A lower bound worked in full for H₂NOH⁺, (3e, 3o)

The model geometry is planar Cs, with these bond lengths in Å: N–O 1.28; N–H1 1.02; N–H2 1.02; O–H3 0.98. Angles: H1–N–O 122°, H2–N–O 114°, H3–O–N 113°. Dihedral: H1–N–O–H3 0°. H is the Coulomb Hamiltonian of 3 electrons in the 3 natural orbitals of a ²A″ CASSCF/cc-pVDZ solution, with 7 inner orbitals (6 a′, 1 a″) kept full.

Orbitals (Cs labels; main atomic weights):
1 (a′): σ(N–H2); N 2p 48%, H2 1s 32%
2 (a″): π*(N–O); N 2p 77%, O 2p 22%
3 (a′): σ*(N–H2); H2 1s 61%, N 2p 18%

With E_pq = Σ_σ a†_pσ a_qσ, and leaving out the constant energy of the nuclei and inner orbitals, H = Σ h_pq E_pq + ½ Σ (pq|rs)(E_pq E_rs − δ_qr E_ps). The integrals below, rounded to whole millihartrees (mEh), define this finite model, whose lower bounds say nothing about the continuum. Those not related to them by permutation symmetry are zero.
h₁₁ = −2464, h₂₂ = −1821, h₃₃ = −1371, h₁₃ = 187
(11|11) = 791, (22|22) = 607, (33|33) = 794, (11|22) = 543, (11|33) = 758, (22|33) = 522
(12|12) = 43, (13|13) = 193, (23|23) = 28
(11|13) = −63, (12|23) = −29, (13|22) = −134, (13|33) = −18

Enclose its lowest doublet energy E by a trial state and a certificate short enough to check.

Energy bounds are rounded outwards (lower ones down, upper ones up), and floors on eigenvalues and the certificate's constant are rounded down. Gaps come from the printed energies.

The determinant Φ with occupations |210⟩ has E₀ = 2h₁₁ + h₂₂ + (11|11) + 2(11|22) − (12|12) = −4915. These orthogonal functions have its spin:
E₃₁²Φ/2, with coupling to Φ (13|13) = 193, lies −2h₁₁ + 2h₃₃ − (11|11) + (33|33) − 2(11|22) + 2(22|33) + (12|12) − (23|23) = 2162 above it
E₃₂E₂₁Φ, with squared norm 2 and coupling to Φ h₁₃ + (11|13) + (12|23) + (13|22) = −39
On Φ and these, H − E₀ has the lower triangle [0; 193, 2162; −39, 93, 1984]. The coefficients 1, −0.09, 0.02 give E ≤ −4915 − 18.329/1.0089 ≤ −4933.16. Full CI, which is numerically exact, gives E ≤ −4933.667, so the correlation energy E₀ − E is 18.667 mEh.

On 3 electrons, H is a sum over pairs of K = (h + h′)/2 + v, where h and h′ act on the pair's two electrons and v is their repulsion. A doublet has on average 1.5 singlet and 1.5 triplet pairs. Each costs at least K's lowest eigenvalue for its spin (the D condition). The normalized pair 11 has 2×(−2464)/2 + 791 = −1673.0, and 12 has (−2464 − 1821)/2 + 543 ± 43. Here are K's blocks, as rounded lower triangles, each with a floor on its eigenvalues that was proved by exact elimination.
Singlet 11, 13, 22, 33: [−1673.0; 43.1, −966.5; 43.0, −41.0, −1214.0; 193.0, 106.8, 28.0, −577.0] ≥ −1710.0
Singlet 12, 23: [−1556.5; −69.5, −1046.0] ≥ −1565.8
Triplet 12, 23: [−1642.5; 11.5, −1102.0] ≥ −1642.8
Triplet 13: −1352.5
So E ≥ −1.5×1710.0 − 1.5×1642.8 = −5029.2, a gap of 512% of the correlation energy.

Holes give the Q condition. The full shell has the Fock elements F₁₁ = −2464 + 791 + 2×543 − 43 + 2×758 − 193 = 693, F₂₂ = −1821 + 607 + 2×543 − 43 + 2×522 − 28 = 845, F₃₃ = −1371 + 794 + 2×758 − 193 + 2×522 − 28 = 1762 and F₁₃ = −133, and the energy tr(h + F) = −2356. Its 3 holes have −F for h and the same repulsion, and form 1.5 singlet and 1.5 triplet pairs.
Singlet 11, 13, 22, 33: [98.0; 4.9, −276.5; 43.0, −41.0, −238.0; 193.0, 68.6, 28.0, −968.0] ≥ −1008.7
Singlet 12, 23: [−183.0; −96.5, −753.5] ≥ −769.4
Triplet 12, 23: [−269.0; 38.5, −809.5] ≥ −812.3
Triplet 13: −662.5
So E ≥ −2356 − 1.5×1008.7 − 1.5×812.3 = −5087.5, a gap of 824%.

Subtracting squares first does better. Let γ_pq = ⟨E_pq⟩ and Γ_pq,rs = Σ_στ ⟨a†_pσ a†_qτ a_sτ a_rσ⟩ = Γ_qp,sr = Γ_rs,pq in a real state, so that ⟨H⟩ = Σ h_pq γ_pq + ½ Σ (pr|qs) Γ_pq,rs. ‖B‖² is ⟨B†B⟩ summed over any spin components, P†_pq = a†_p↑a†_q↓ + a†_q↑a†_p↓ (one term if p = q), T†_pq creates a normalized triplet pair, and σ_pq = a†_p σ a_q with Pauli's matrices.
s₁ = ‖σ₁₁ + 0.05σ₁₃ − 0.01σ₂₂‖² = 3γ₁₁ + 0.0003γ₂₂ + 0.0075γ₃₃ + 0.3γ₁₃ − 3Γ₁₁,₁₁ + 0.02Γ₁₂,₁₂ + 0.04Γ₁₂,₂₁ − 0.005Γ₁₃,₁₃ − 0.0025Γ₁₃,₃₁ − 0.0003Γ₂₂,₂₂ − 0.3Γ₁₁,₁₃ + 0.002Γ₁₂,₂₃ + 0.001Γ₁₂,₃₂
s₂ = ‖σ₁₃ − 0.09σ₃₁ − 0.05σ₁₁ + 0.04σ₂₂‖² = 0.0318γ₁₁ + 0.0048γ₂₂ + 3γ₃₃ − 0.3γ₁₃ − 0.0075Γ₁₁,₁₁ + 0.004Γ₁₂,₁₂ + 0.008Γ₁₂,₂₁ − 2.0162Γ₁₃,₁₃ − 1.0081Γ₁₃,₃₁ − 0.0048Γ₂₂,₂₂ + 0.273Γ₁₁,₁₃ + 0.54Γ₁₁,₃₃ − 0.1456Γ₁₂,₂₃ − 0.0728Γ₁₂,₃₂
s₃ = ‖T†₁₃‖² = 3 − 1.5γ₁₁ − 1.5γ₃₃ + 0.5Γ₁₃,₁₃ − 0.5Γ₁₃,₃₁
s₄ = ‖P†₂₂ + 0.32P†₁₁ + 0.03P†₃₃‖² = 1.1033 − 0.1024γ₁₁ − γ₂₂ − 0.0009γ₃₃ + 0.0512Γ₁₁,₁₁ + 0.5Γ₂₂,₂₂ + 0.00045Γ₃₃,₃₃ + 0.32Γ₁₁,₂₂ + 0.0096Γ₁₁,₃₃ + 0.03Γ₂₂,₃₃

In ⟨H⟩ − 9.5s₁ − 342.1s₂ − 177s₃ − 119.5s₄, these coefficients change:
constant: −3×177 − 1.1033×119.5 ≥ −662.85
γ₁₁: −2464 − 3×9.5 − 0.0318×342.1 + 1.5×177 + 0.1024×119.5 ≈ −2225.64
γ₂₂: −1821 − 0.0003×9.5 − 0.0048×342.1 + 119.5 ≈ −1703.14
γ₃₃: −1371 − 0.0075×9.5 − 3×342.1 + 1.5×177 + 0.0009×119.5 ≈ −2131.76
γ₁₃: 374 − 0.3×9.5 + 0.3×342.1 = 473.78
Γ₁₁,₁₁: 395.5 + 3×9.5 + 0.0075×342.1 − 0.0512×119.5 ≈ 420.45
Γ₁₂,₁₂: 543 − 0.02×9.5 − 0.004×342.1 ≈ 541.44
Γ₁₂,₂₁: 43 − 0.04×9.5 − 0.008×342.1 ≈ 39.88
Γ₁₃,₁₃: 758 + 0.005×9.5 + 2.0162×342.1 − 0.5×177 ≈ 1359.29
Γ₁₃,₃₁: 193 + 0.0025×9.5 + 1.0081×342.1 + 0.5×177 ≈ 626.39
Γ₂₂,₂₂: 303.5 + 0.0003×9.5 + 0.0048×342.1 − 0.5×119.5 ≈ 245.39
Γ₃₃,₃₃: 397 − 0.00045×119.5 ≈ 396.95
Γ₁₁,₁₃: −126 + 0.3×9.5 − 0.273×342.1 ≈ −216.54
Γ₁₁,₂₂: 43 − 0.32×119.5 = 4.76
Γ₁₁,₃₃: 193 − 0.54×342.1 − 0.0096×119.5 ≈ 7.12
Γ₁₂,₂₃: −58 − 0.002×9.5 + 0.1456×342.1 ≈ −8.21
Γ₁₂,₃₂: −268 − 0.001×9.5 + 0.0728×342.1 ≈ −243.1
Γ₂₂,₃₃: 28 − 0.03×119.5 ≈ 24.42
Sharing each, unrounded, among its equal moments gives new integrals, and a new K.
Singlet 11, 13, 22, 33: [−1384.75; 14.39, −193.02; 4.76, −41.01, −1212.36; 7.12, 142.05, 24.42, −1337.87] ≥ −1385.87
Singlet 12, 23: [−1383.07; −7.21, −1367.45] ≥ −1385.89
Triplet 12, 23: [−1462.84; −1.00, −1423.45] ≥ −1462.87
Triplet 13: at least −1445.81
So E ≥ −662.85 − 1.5×1385.89 − 1.5×1462.87 = −4935.99, a gap of 12%, and with the short trial state −4935.99 ≤ E ≤ −4933.16.

What each square buys, with the weights optimized afresh each time:
square | E ≥ with those up to it | E ≥ with all but it
s₁ | −4961.2 | −4936.2
s₂ | −4942.1 | −4953.7
s₃ | −4940.2 | −4941.7
s₄ | −4936.0 | −4940.2

A semidefinite program over all squares of aa, a†a† and a†a (DQG) certifies −4934.246 (a gap of 3.1%, in 0.02 s). Adding T1 and T2′, the sums of two squares of cubic operators whose three-electron terms cancel, gives −4933.668 (exact but for rounding).